Two electrons on a ring with two barriers

Two electrons (ħ = m = 1) move in the continuum on a ring of circumference 12, with −6 ≤ x ≤ 6, in the potential v(x) = χ[−3.25, −2.75] + χ[2.5, 3.5], where χ is 1 on its interval and 0 elsewhere. They have the softened Coulomb repulsion w(r) = 2/√(r² + 0.25) along the chord r = (12/π)|sin(πΔx/12)|. E is the lowest singlet without flux. What does a flux Φ of half a quantum do?

Bounds, including those on w and one-electron levels, are rounded outwards (lower ones down, upper ones up). Tabulated gaps come from the printed numbers.

The lowest one-electron levels are:
Φ | orbital | free wavenumber | energy to first order in v | certified at least
0 | 1 | 0 | 0 + 0.125 | 0.072
0 | 2, 3 | ±(1/6)π | 0.137 + 0.125 ± 0.121 | 0.140, 0.318
0 | 4, 5 | ±(1/3)π | 0.548 + 0.125 ± 0.109 | 0.562, 0.776
½ | 1, 2 | ±(1/12)π | 0.034 + 0.125 ± 0.041 | 0.087, 0.111
Dropping w gives E ≥ 2 × 0.072 = 0.144, and w ≥ w(12/π) ≥ 0.519 raises that to 0.663.

A preliminary trial state gives E ≤ 0.79. Bazley's inequality w ≥ P[P(w + c)⁻¹P]⁻¹P − c holds for any projection P and shift c > 0. If P keeps the orbital products with energy under the cutoff 0.79 + c, all others stay at or above 0.79, and a finite matrix gives the bound. For the orbitals (1,1) alone, ⟨w⟩ ≈ 1.197 would become 1/0.6193 − 0.7 ≈ 0.915 at c = 0.7. The cutoff 1.49 keeps 16 singlets and gives 0.786. The best trial state's main configurations in the first eight orbitals have these uncertified weights.
orbitals | energy | in that matrix's lowest state | in the best trial state
(1,1) | 2 × 0.072 = 0.144 | 0.5817 | 0.5817
(2,2) | 2 × 0.140 = 0.280 | 0.3794 | 0.3794
(3,3) | 2 × 0.318 = 0.636 | 0.0197 | 0.0197
(1,3) | 0.072 + 0.318 = 0.390 | 0.0147 | 0.0147
(1,5) | 0.072 + 0.776 = 0.848 | 0.0035 | 0.0035
(4,4) | 2 × 0.562 = 1.124 | 0.0007 | 0.0007
all others | – | 0.0003 | 0.0003

Rayleigh–Ritz gives upper bounds, and gaps are relative to w's effect, 0.643.
c | cutoff | states | lower | upper | gap | time
0.7 | 1.49 | 16 | 0.786510 | 0.786596 | 0.013% | 40 ms
3 | 3.79 | 45 | 0.786527 | 0.786538 | 0.0017% | 50 ms
10 | 10.79 | 127 | 0.7865283 | 0.7865368 | 0.0013% | 70 ms
At the fixed cutoff 3.79, c = 0.15 gives 0.7865240, c = 1.5 gives 0.7865267, c = 3 gives 0.7865276 and c = 3.3 gives only the omitted states' 3.79 − 3.3 = 0.49. Altogether 0.7865283 ≤ E ≤ 0.7865368. Even without w, the enclosures of the orbital energies would leave a gap of 1.5×10⁻⁵.

The same method encloses the other states.
state | bound without w | main orbitals and weight | lower | upper | minus E
lowest triplet at Φ = 0 | 0.212 | (1,2), 98% | 0.7962633 | 0.7962705 | [0.0097265, 0.0097422]
lowest singlet at Φ = ½ | 0.174 | (1,1), 47% | 0.7959354 | 0.7959423 | [0.0093986, 0.0094140]
lowest triplet at Φ = ½ | 0.198 | (1,2), 97% | 0.7869458 | 0.7869556 | [0.0004090, 0.0004273]
The flux raises the ground state by between 0.0004090 and 0.0004273. The ground state is a singlet at Φ = 0 and a triplet at Φ = ½.

Other repulsions give:
w | ground state at Φ = 0 | at Φ = ½ | shift
0.2/√(r² + 0.25) | singlet [0.23945, 0.23948] | triplet [0.26051, 0.26053] | [0.02103, 0.02108]
0.5/√(r² + 0.25) | singlet [0.34305, 0.34307] | triplet [0.35064, 0.35066] | [0.00757, 0.00761]
1/√(r² + 0.25) | singlet [0.49581, 0.49583] | triplet [0.49813, 0.49815] | [0.00230, 0.00234]
3/√(r² + 0.25) | singlet [1.07083, 1.07085] | triplet [1.07094, 1.07096] | [0.00009, 0.00013]